Two charged anyons with statistics parameter 1/5 in a trap, between two solvable couplings

Two anyons in a plane gain the phase exp(iπα), α = 1/5, on exchange, and their wavefunction vanishes at contact. They have H = ½(p₁² + p₂² + r₁² + r₂²) + V in oscillator units, with V = 4/r at distance r. E is the lowest level with relative angular momentum α and an unexcited centre of mass.

Bounds are rounded outwards (lower ones down, upper ones up), and λ's fraction of the way between the solvable couplings is rounded down. Relative errors come from the printed numbers.

Write the state as f(r) times the free r^(1/5) exp(−r²/4). On f, H = 11/5 + K + V, and means ⟨…⟩ have the weight r^(7/5) exp(−r²/2). Here Krᵏ = k rᵏ − k(k + 2/5) rᵏ⁻². With V = λ/r and ε = E − 11/5, f = Σcₖrᵏ needs k(k + 2/5)cₖ = λcₖ₋₁ + (k − 2 − ε)cₖ₋₂, with c₀ = 1.

To end at degree 2 the series needs ε = 2, and then c₁ = (5/7)λ, c₂ = −5/12 + (25/168)λ² and c₃ = −(475/4284)λ + (125/8568)λ³. The largest zero of c₃, λ² = 38/5, λ ≈ 2.75681, gives the nodeless ground state f ≈ 1 + 1.969r + 0.7143r².

To end at degree 3 the series needs ε = 3, and then c₁ = (5/7)λ, c₂ = −5/8 + (25/168)λ², c₃ = −(575/2856)λ + (125/8568)λ³ and c₄ = 25/704 − (625/31416)λ² + (625/753984)λ⁴. The largest zero of c₄, λ² = 12 + √(2529/25), λ ≈ 4.69658, gives likewise f ≈ 1 + 3.355r + 2.657r² + 0.5658r³.

ε(λ) is concave, being a minimum of linear functions, and λ = 4 lies at least 0.64089 of the way from 2.75681 to 4.69658, so ε ≥ 2 + 0.64089 ≥ 2.640. The two exact states, used as trial states, give the tangents 2 + 1.24319 × 0.56663 ≤ 2.7045 and 3 − 0.69658 × 0.47480 ≤ 2.6693, whose slopes are their means of 1/r. The chord can be rescaled. Give the first problem 0.38 of the relative kinetic energy and 0.262 of the trap, and the second the rest. They use 2.75681(0.38³ × 0.262)^¼ + 4.69658(0.62³ × 0.738)^¼ ≈ 3.9961 of λ, so ε ≥ (16/5)√(0.38 × 0.262) + (21/5)√(0.62 × 0.738) − 6/5 ≥ 2.6507.

At λ = 4 itself, take ε = 2.596, the best from a scan, and stop at degree 3, working with exact coefficients and rounding only for display:
f ≈ 1 + (20/7)r + 1.8401r² + 0.27456r³
(K + V − 2.596)f ≈ 0.001515r² + 0.1109r³.
Both are positive, so Barta gives ε ≥ 2.596.
With 3.355 and degree 2:
f ≈ 1 + (20/7)r + 1.6820r²
(K + V − 3.355)f ≈ −0.0005952r − 2.279r².
Their signs differ everywhere, so the mean energy is lower and ε ≤ 3.355.

⟨Krᵏ⟩ = 0 and ⟨r⟩ = μ = √2 Γ(17/10)/Γ(6/5) ≈ 1.399535 give ⟨r²⟩ = 12/5, ⟨r³⟩ = (17/5)μ, ⟨r⁴⟩ = 264/25, ⟨r⁵⟩ = (459/25)μ and ⟨r⁶⟩ = 8448/125. So Barta's unrounded f has ⟨f²⟩ ≈ 173.45, mean 2.596 + 0.064811 and variance 0.000643. The series ends at degree 4 with one change of sign at λ ≈ 3.105, where the second level is therefore at least 4, and it rises with λ, so Temple subtracts 0.000643/(4 − 2.660811).

Against the estimate ε ≈ 2.66045944 from 14 powers:
method | ε | relative error
chord | ≥ 2.640 | 0.77%
rescaled chord | ≥ 2.6507 | 0.37%
series of degree 3 | ≥ 2.596 | 2.4%
Temple | ≥ 2.66033 | 0.0049%
better tangent | ≤ 2.6693 | 0.33%
series of degree 2 | ≤ 3.355 | 26%
mean of Barta's f | ≤ 2.66082 | 0.014%
Hence 4.86033 ≤ E ≤ 4.86082.